Li₃He¹⁰⁺ as an irregular planar cluster: a lower bound from the local energy of a combination of Slater functions

An electron moves around these fixed nuclei, with positions (x, y, z) in bohr:
  1: charge 2 at (−0.16, 0.22, 0)
  2: charge 3 at (0.17, −0.18, 0)
  3: charge 3 at (−0.5, −0.02, 0)
  4: charge 3 at (0.37, 0.14, 0)
E is the ground-state energy. In atomic units, without the constant repulsion between the nuclei, H = −∇²/2 + V, where V is the sum over the nuclei of −(charge)/(distance from the nucleus). Write Δ for ∇².
A variational calculation with many Gaussians gives E ≈ −21.31 (computed). The task is to prove a lower bound without a basis set.

Terms that are alike share a coefficient, and are written as sums:
  Σ is over all the nuclei
  Σ_A is over nucleus 1
  Σ_B is over nucleus 2
  Σ_D is over nucleus 4
  Σ_K is over the pair (1, 3), 0.42 apart
  Σ_L is over the pair (2, 4), 0.38 apart
  Σ_M is over the pair (1, 2), 0.52 apart
  Σ_N is over the pair (1, 4), 0.54 apart
  Σ_T is over the triple (1, 2, 4)
Inside a sum, a, b and d are the electron's distances from the first, second and third nucleus. So |∇a| = 1 and Δa = 2/a, and c = ∇a·∇b is the cosine of the angle between the directions to the two nuclei. Also r² = x² + y² + z².

For a positive function P, which may have cusps but no kink across a surface, the local energy of φ = P is
  W = Hφ/φ = V − ΔP/(2P).
For any state ψ, integration by parts gives ⟨ψ|H − W|ψ⟩ = ∫|∇ψ − ψ∇φ/φ|²/2 ≥ 0, so E ≥ inf W (Barta's inequality). If P is a linear combination of fixed functions, W ≥ a given bound is one linear constraint on the coefficients for each point, so the best bound comes from linear programs, and needs no integrals. Only a few constraints are active. Adding a multiple of f to P changes W at the rate ((V − W)f − Δf/2)/P. The sum of these rates, weighted by the active constraints' Lagrange multipliers, is the rate at which the best bound starts to change, so it gives the coefficient's sign. The exception is an f that outgrows P far away, as a negative coefficient would then make P negative. Limits are for ε → 0⁺. Where W diverges, the constraint is that its leading coefficient is not negative, and the rates are those of that coefficient. The rates use the printed coefficients. Multipliers and optimized values are only computed. The multipliers add up to 1, apart from those where W diverges, and negligible ones are left out. “Proved” means that P > 0 and W ≥ the bound were verified for all configurations by interval arithmetic on boxes, with 1/r as a coordinate far away, and with each pole bounded through its coefficient. Proved bounds are rounded down, and the gaps and their percentages come from the bounds and E as printed.

Far away, W tends to −k²/2 if P falls off as exp(−kr), so the bound can only approach E if k ≤ √(−2E) ≈ 6.53. Start with equal orbitals on all the nuclei, P = Σ(exp(−5.8a)). At a nucleus, W has a pole with coefficient 5.8/P minus the charge. For one nucleus of each kind:
  nucleus 1: P ≈ 1.184, coefficient 2.899
  nucleus 2: P ≈ 1.180, coefficient 1.915
  nucleus 3: P ≈ 1.114, coefficient 2.206
  nucleus 4: P ≈ 1.163, coefficient 1.987
No pole is negative, and E ≥ −30.4 is proved, which leaves a gap of 9.1 to the computed E. W is lowest at (0.1, 0.06, 0), 0.25 from nucleus 2, which is constraint (1).

Each new term comes from a scan of simple ones, with exponents and constants sized from the variational calculation. Every candidate in turn is added, with all the coefficients roughly optimized, and is set aside if that fails or makes them very large. One of the rest is picked by how close its bound comes to the computed E, with a penalty for a long formula. The other candidates shown are sampled afterwards, favouring those that gain, but leaving out any that beat it or nearly tie. Pairs of the candidates shown are tried too, though some may be skipped. A pair is kept only if it looks clearly better than those tried that include the term picked and have no tiny coefficient. The search also tries dropping a term that it added earlier. These tries are reported only when they are adopted.

Round 1. About 160 candidates are tried for a term βf, including these:
  f = Σ_D(a exp(−5.8a)), Δf = Σ_D((2/a − 23.2 + 33.64a) exp(−5.8a)). It outgrows P far away, so β ≥ 0.
  f = Σ_T(exp(−2a − 2b − 2d)).
  f = Σ_N(ab exp(−2.9a − 2.9b)), Δf = Σ_N((2a/b + 2b/a − 5.8a(2 + c) − 5.8b(2 + c) + 2c + 16.82ab(1 + c)) exp(−2.9a − 2.9b)). It outgrows P far away, so β ≥ 0.
  f = Σ_B(a exp(−20a)), Δf = Σ_B((2/a − 80 + 400a) exp(−20a)).
  f = Σ_K((a − b) exp(−5.8a)), Δf = Σ_K((2/a − 11.6(a − b)/a − 2/b + 11.6(c − 1) + 33.64(a − b)) exp(−5.8a)).
  f = Σ_M((a + b)² exp(−2.9a − 2.9b)), Δf = Σ_M((4(a + b)/a − 5.8(a + b)²/a + 4(a + b)/b − 5.8(a + b)²/b + 4(1 + c) − 23.2(1 + c)(a + b) + 16.82(1 + c)(a + b)²) exp(−2.9a − 2.9b)). It outgrows P far away, so β ≥ 0.
With all the coefficients optimized again:
  f | rate at (1) | best β | bound
  Σ_D(a exp(−5.8a)) | 0.70 | 2.3 | −29.4
  Σ_T(exp(−2a − 2b − 2d)) | 5.2 | 3.6 | −27.3
  Σ_N(ab exp(−2.9a − 2.9b)) | 0.10 | 6.1 | −30.0
  Σ_B(a exp(−20a)) | −0.16 | −6.0 | −29.4
  Σ_K((a − b) exp(−5.8a)) | 0.045 | no gain (meaning under about 1% of what is left to gain)
  Σ_M((a + b)² exp(−2.9a − 2.9b)) | −0.72 | no gain
Keep Σ_T(exp(−2a − 2b − 2d)), so that P = Σ(exp(−5.8a)) + β Σ_T(exp(−2a − 2b − 2d)).
With β = 4, E ≥ −27.4 is proved, which leaves a gap of 6.1.
At the optimum, the active constraint is:
  (1) (−0.25, −0.08, 0), 0.26 from nucleus 3: multiplier 1

Round 2. About 160 candidates are tried for a term γf, including these:
  f = Σ_L(b² exp(−5.8a)), Δf = Σ_L((6 − 11.6b²/a + 33.64b² − 23.2bc) exp(−5.8a)). It outgrows P far away, so γ ≥ 0.
  f = x exp(−10√(0.3 + r²)), Δf = (100r²x/(0.3 + r²) + 10r²x/((0.3 + r²)√(0.3 + r²)) − 50x/√(0.3 + r²)) exp(−10√(0.3 + r²)).
  f = Σ_L(exp(−2.9a − 5.8b)), Δf = Σ_L((−5.8/a − 11.6/b + 8.41(5 + 4c)) exp(−2.9a − 5.8b)).
  f = Σ_L((a + b)² exp(−2.9a − 2.9b)), Δf = Σ_L((4(a + b)/a − 5.8(a + b)²/a + 4(a + b)/b − 5.8(a + b)²/b + 4(1 + c) − 23.2(1 + c)(a + b) + 16.82(1 + c)(a + b)²) exp(−2.9a − 2.9b)). It outgrows P far away, so γ ≥ 0.
  f = Σ_K((a − b)² exp(−2.9a − 2.9b)), Δf = Σ_K((4(a − b)/a − 5.8(a − b)²/a − 4(a − b)/b − 5.8(a − b)²/b + 4(1 − c) + 16.82(1 + c)(a − b)²) exp(−2.9a − 2.9b)).
  f = Σ_N(exp(−5.8a)/(0.3 + b)), Δf = Σ_N((−11.6/(a(0.3 + b)) + 33.64/(0.3 + b) − 2/(b(0.3 + b)²) + 11.6c/(0.3 + b)² + 2/(0.3 + b)³) exp(−5.8a)).
  f = Σ_A(a exp(−20a)), Δf = Σ_A((2/a − 80 + 400a) exp(−20a)).
With all the coefficients optimized again:
  f | rate at (1) | best γ | bound
  Σ_L(b² exp(−5.8a)) | 0.11 | 2.1 | −27.2
  x exp(−10√(0.3 + r²)) | −0.022 | −180 | −24.9
  Σ_L(exp(−2.9a − 5.8b)) | −0.19 | −0.92 | −27.2
  Σ_L((a + b)² exp(−2.9a − 2.9b)) | 0.20 | 2.1 | −27.0
  Σ_K((a − b)² exp(−2.9a − 2.9b)) | −0.52 | −9.4 | −25.0
  Σ_N(exp(−5.8a)/(0.3 + b)) | −0.83 | −0.69 | −26.8
  Σ_A(a exp(−20a)) | −0.069 | −9.8 | −26.8
Keep x exp(−10√(0.3 + r²)), so that P = Σ(exp(−5.8a)) + β Σ_T(exp(−2a − 2b − 2d)) + γx exp(−10√(0.3 + r²)).
With γ = −200 and β = 4.2, E ≥ −24.9 is proved, which leaves a gap of 3.6.
At the optimum, the active constraints are:
  (1) (−0.33, 0.05, 0), 0.18 from nucleus 3: multiplier 0.58
  (2) (0.19, −0.06, 0.26), 0.29 from nucleus 2: multiplier 0.42

Round 3. So far k = 5.8. Try other values in P = Σ(exp(−ka)) + β Σ_T(exp(−ka/3 − kb/3 − kd/3)) + γx exp(−10√(0.3 + r²)), with k/3 rounded up to two digits, optimizing the coefficients for each:
  k = 4.7: −25.8
  k = 5.2: −24.8
  k = 5.6: −24.7
  k = 5.8: −24.9
  k = 6.1: −25.3
  k = 6.5: −26.1
Keep k = 5.6, so that P = Σ(exp(−5.6a)) + β Σ_T(exp(−1.9a − 1.9b − 1.9d)) + γx exp(−10√(0.3 + r²)).
With γ = −200 and β = 3.7, E ≥ −24.8 is proved, which leaves a gap of 3.5.
At the optimum, the active constraints are:
  (1) (−0.34, 0.05, 0), 0.17 from nucleus 3: multiplier 0.62
  (2) (0.19, −0.04, 0.21), 0.25 from nucleus 2: multiplier 0.38

Round 4. About 160 candidates are tried for a term δf, including these:
  f = Σ_L(exp(−2.8a − 2.8b)), Δf = Σ_L((−5.6/a − 5.6/b + 15.68(1 + c)) exp(−2.8a − 2.8b)).
  f = Σ_L(a exp(−5.6b)), Δf = Σ_L((2/a − 11.2a/b + 31.36a − 11.2c) exp(−5.6b)). It outgrows P far away, so δ ≥ 0.
  f = Σ_K((a − b) exp(−5.6a)), Δf = Σ_K((2/a − 11.2(a − b)/a − 2/b + 11.2(c − 1) + 31.36(a − b)) exp(−5.6a)).
  f = Σ_K(a² exp(−5.6b)), Δf = Σ_K((6 − 11.2a²/b + 31.36a² − 22.4ac) exp(−5.6b)). It outgrows P far away, so δ ≥ 0.
  f = Σ_L((a² − b²) exp(−10a)), Δf = Σ_L((−60a + 20b²/a + 100a² − 100b² + 40bc) exp(−10a)).
With all the coefficients optimized again:
  f | rates at (1), (2) | weighted sum | best δ | bound
  Σ_L(exp(−2.8a − 2.8b)) | −0.44, 1.3 | 0.22 | 1.1 | −24.6
  Σ_L(a exp(−5.6b)) | −0.13, −0.66 | −0.33 | no gain
  Σ_K((a − b) exp(−5.6a)) | 3.1, 0.17 | 2.0 | 1.2 | −23.5
  Σ_K(a² exp(−5.6b)) | −2.0, −0.028 | −1.3 | no gain
  Σ_L((a² − b²) exp(−10a)) | 0.028, 0.40 | 0.17 | 1.0 | −24.6
Keep Σ_K((a − b) exp(−5.6a)), so that P = Σ(exp(−5.6a)) + β Σ_T(exp(−1.9a − 1.9b − 1.9d)) + γx exp(−10√(0.3 + r²)) + δ Σ_K((a − b) exp(−5.6a)).
With δ = 1.2, γ = −170 and β = 5.7, E ≥ −23.5 is proved, which leaves a gap of 2.2.
At the optimum, the active constraints are:
  (1) (0.38, −0.13, 0), 0.22 from nucleus 2: multiplier 0.73
  (2) (−0.31, −0.09, 0), 0.20 from nucleus 3: multiplier 0.27
  (3) (ε − 0.16, 0.22, 0), on nucleus 1: the coefficient of 1/ε in W, multiplier 0.21

Round 5. About 160 candidates are tried for a term ηf, including these:
  f = Σ_L(ab exp(−5a − 5b)), Δf = Σ_L((2a/b + 2b/a − 10a(2 + c) − 10b(2 + c) + 2c + 50ab(1 + c)) exp(−5a − 5b)).
  f = Σ_M((b² − a²) exp(−20b)), Δf = Σ_M((40a²/b − 120b − 400a² + 80ac + 400b²) exp(−20b)).
  f = Σ_N((a + b)² exp(−2.8a − 2.8b)), Δf = Σ_N((4(a + b)/a − 5.6(a + b)²/a + 4(a + b)/b − 5.6(a + b)²/b + 4(1 + c) − 22.4(1 + c)(a + b) + 15.68(1 + c)(a + b)²) exp(−2.8a − 2.8b)). It outgrows P far away, so η ≥ 0.
  f = Σ_M((b² − a²) exp(−10b)), Δf = Σ_M((20a²/b − 60b − 100a² + 40ac + 100b²) exp(−10b)).
With all the coefficients optimized again:
  f | rates at (1), (2), (3) | weighted sum | best η | bound
  Σ_L(ab exp(−5a − 5b)) | 0.069, −0.012, −0.0019 | 0.047 | 16 | −23.05
  Σ_M((b² − a²) exp(−20b)) | 0.39, −0.00024, −0.000011 | 0.28 | 0.25 | −23.43
  Σ_N((a + b)² exp(−2.8a − 2.8b)) | −0.091, −0.12, −0.12 | −0.12 | no gain
  Σ_M((b² − a²) exp(−10b)) | −0.028, 0.028, −0.0020 | −0.013 | no gain
Keep Σ_L(ab exp(−5a − 5b)), so that P = Σ(exp(−5.6a)) + β Σ_T(exp(−1.9a − 1.9b − 1.9d)) + γx exp(−10√(0.3 + r²)) + δ Σ_K((a − b) exp(−5.6a)) + η Σ_L(ab exp(−5a − 5b)).
With η = 16, δ = 1.18, γ = −190 and β = 4.6, E ≥ −23.06 is proved, which leaves a gap of 1.8.
At the optimum, the active constraints are:
  (1) (0.287, −0.113, 0.001), 0.13 from nucleus 2: multiplier 0.51
  (2) (−0.31, −0.1, 0), 0.21 from nucleus 3: multiplier 0.28
  (3) (0.09, −0.14, 0.22), 0.24 from nucleus 2: multiplier 0.21
  (4) (ε − 0.16, 0.22, 0), on nucleus 1: the coefficient of 1/ε in W, multiplier 0.23

Round 6. About 160 candidates are tried for a term ζf, including these:
  f = Σ_L(a exp(−5.6b)). It outgrows P far away, so ζ ≥ 0.
  f = Σ_N(exp(−2.8a − 2.8b)), Δf = Σ_N((−5.6/a − 5.6/b + 15.68(1 + c)) exp(−2.8a − 2.8b)).
  f = Σ_K((b − a) exp(−5.6b)), Δf = Σ_K((−2/a + 2/b − 11.2(b − a)/b + 11.2(c − 1) + 31.36(b − a)) exp(−5.6b)).
  f = Σ_L(b² exp(−5.6a)), Δf = Σ_L((6 − 11.2b²/a + 31.36b² − 22.4bc) exp(−5.6a)). It outgrows P far away, so ζ ≥ 0.
  f = Σ_D(a² exp(−5.6a)), Δf = Σ_D((6 − 33.6a + 31.36a²) exp(−5.6a)). It outgrows P far away, so ζ ≥ 0.
  f = x² exp(−10√(0.1 + r²)), Δf = (2 + 100r²x²/(0.1 + r²) + 10r²x²/((0.1 + r²)√(0.1 + r²)) − 70x²/√(0.1 + r²)) exp(−10√(0.1 + r²)).
With all the coefficients optimized again:
  f | rates at (1), (2), (3), (4) | weighted sum | best ζ | bound
  Σ_L(a exp(−5.6b)) | −2.0, −0.090, −0.26, −0.036 | −1.1 | no gain
  Σ_N(exp(−2.8a − 2.8b)) | −0.86, −0.49, −0.28, 0.12 | −0.61 | −0.62 | −22.80
  Σ_K((b − a) exp(−5.6b)) | −0.040, 1.1, 0.00075, 0.011 | 0.29 | 0.81 | −22.99
  Σ_L(b² exp(−5.6a)) | −1.5, −0.14, 0.12, −0.022 | −0.78 | no gain
  Σ_D(a² exp(−5.6a)) | −0.14, −0.057, 0.032, −0.020 | −0.085 | no gain
  x² exp(−10√(0.1 + r²)) | 0.013, 0.031, −0.0094, −0.00056 | 0.013 | 2.0 | −23.03
Keep Σ_N(exp(−2.8a − 2.8b)), so that P = Σ(exp(−5.6a)) + β Σ_T(exp(−1.9a − 1.9b − 1.9d)) + γx exp(−10√(0.3 + r²)) + δ Σ_K((a − b) exp(−5.6a)) + η Σ_L(ab exp(−5a − 5b)) + ζ Σ_N(exp(−2.8a − 2.8b)).
With ζ = −0.6, η = 20, δ = 1.1, γ = −230 and β = 5.2, E ≥ −22.84 is proved, which leaves a gap of 1.5.

Round 7. About 160 candidates are tried for a term κf, including these:
  f = Σ_N(exp(−2.8a − 2.8b)/(a + b)), Δf = Σ_N((−5.6/(a(a + b)) − 5.6/(b(a + b)) + 15.68(1 + c)/(a + b) − 2/(a(a + b)²) − 2/(b(a + b)²) + 11.2(1 + c)/(a + b)² + 4(1 + c)/(a + b)³) exp(−2.8a − 2.8b)).
  f = Σ_N(a² exp(−5.6b)), Δf = Σ_N((6 − 11.2a²/b + 31.36a² − 22.4ac) exp(−5.6b)). It outgrows P far away, so κ ≥ 0.
  f = Σ_M(b exp(−5.6a)), Δf = Σ_M((2/b − 11.2b/a + 31.36b − 11.2c) exp(−5.6a)). It outgrows P far away, so κ ≥ 0.
  f = Σ_B(exp(−5.6a)), Δf = Σ_B((31.36 − 11.2/a) exp(−5.6a)).
  f = Σ_K((b² − a²) exp(−10b)), Δf = Σ_K((20a²/b − 60b − 100a² + 40ac + 100b²) exp(−10b)).
  f = Σ_K(exp(−2.8a − 2.8b)/(a + b)), Δf = Σ_K((−5.6/(a(a + b)) − 5.6/(b(a + b)) + 15.68(1 + c)/(a + b) − 2/(a(a + b)²) − 2/(b(a + b)²) + 11.2(1 + c)/(a + b)² + 4(1 + c)/(a + b)³) exp(−2.8a − 2.8b)).
With all the coefficients optimized again:
  f | best κ | bound
  Σ_N(exp(−2.8a − 2.8b)/(a + b)) | −0.14 | −22.76
  Σ_N(a² exp(−5.6b)) | no gain
  Σ_M(b exp(−5.6a)) | no gain
  Σ_B(exp(−5.6a)) | 0.055 | −22.78
  Σ_K((b² − a²) exp(−10b)) | 1.3 | −22.67
  Σ_K(exp(−2.8a − 2.8b)/(a + b)) | no gain
Keep Σ_K((b² − a²) exp(−10b)), so that P = Σ(exp(−5.6a)) + β Σ_T(exp(−1.9a − 1.9b − 1.9d)) + γx exp(−10√(0.3 + r²)) + δ Σ_K((a − b) exp(−5.6a)) + η Σ_L(ab exp(−5a − 5b)) + ζ Σ_N(exp(−2.8a − 2.8b)) + κ Σ_K((b² − a²) exp(−10b)).
With κ = 1, ζ = −0.9, η = 21, δ = 0.8, γ = −230 and β = 6, E ≥ −22.68 is proved, which leaves a gap of 1.4.

Round 8. About 160 candidates are tried for a term νf, including these:
  f = Σ_M(exp(−5.6a)/(1 + b)), Δf = Σ_M((−11.2/(a(1 + b)) + 31.36/(1 + b) − 2/(b(1 + b)²) + 11.2c/(1 + b)² + 2/(1 + b)³) exp(−5.6a)).
  f = Σ_N((a + b)² exp(−2.8a − 2.8b)). It outgrows P far away, so ν ≥ 0.
  f = Σ_M(exp(−5.6a)/(0.3 + b)), Δf = Σ_M((−11.2/(a(0.3 + b)) + 31.36/(0.3 + b) − 2/(b(0.3 + b)²) + 11.2c/(0.3 + b)² + 2/(0.3 + b)³) exp(−5.6a)).
  f = Σ_A(a² exp(−5.6a)), Δf = Σ_A((6 − 33.6a + 31.36a²) exp(−5.6a)). It outgrows P far away, so ν ≥ 0.
  f = Σ_D(a² exp(−5.6a)). It outgrows P far away, so ν ≥ 0.
With all the coefficients optimized again:
  f | best ν | bound
  Σ_M(exp(−5.6a)/(1 + b)) | −0.74 | −22.44
  Σ_N((a + b)² exp(−2.8a − 2.8b)) | no gain
  Σ_M(exp(−5.6a)/(0.3 + b)) | −0.37 | −22.36
  Σ_A(a² exp(−5.6a)) | 1.1 | −22.64
  Σ_D(a² exp(−5.6a)) | no gain
Keep Σ_M(exp(−5.6a)/(0.3 + b)), so that P = Σ(exp(−5.6a)) + β Σ_T(exp(−1.9a − 1.9b − 1.9d)) + γx exp(−10√(0.3 + r²)) + δ Σ_K((a − b) exp(−5.6a)) + η Σ_L(ab exp(−5a − 5b)) + ζ Σ_N(exp(−2.8a − 2.8b)) + κ Σ_K((b² − a²) exp(−10b)) + ν Σ_M(exp(−5.6a)/(0.3 + b)).
With ν = −0.37, κ = 1.3, ζ = −1, η = 21, δ = 0.4, γ = −230 and β = 6.2, E ≥ −22.38 is proved, which leaves a gap of 1.1.

In all, P = Σ(exp(−5.6a)) + 6.2 Σ_T(exp(−1.9a − 1.9b − 1.9d)) − 230x exp(−10√(0.3 + r²)) + 0.4 Σ_K((a − b) exp(−5.6a)) + 21 Σ_L(ab exp(−5a − 5b)) − Σ_N(exp(−2.8a − 2.8b)) + 1.3 Σ_K((b² − a²) exp(−10b)) − 0.37 Σ_M(exp(−5.6a)/(0.3 + b))
gives E ≥ −22.38. The gap is 5.0% of the binding energy, −E.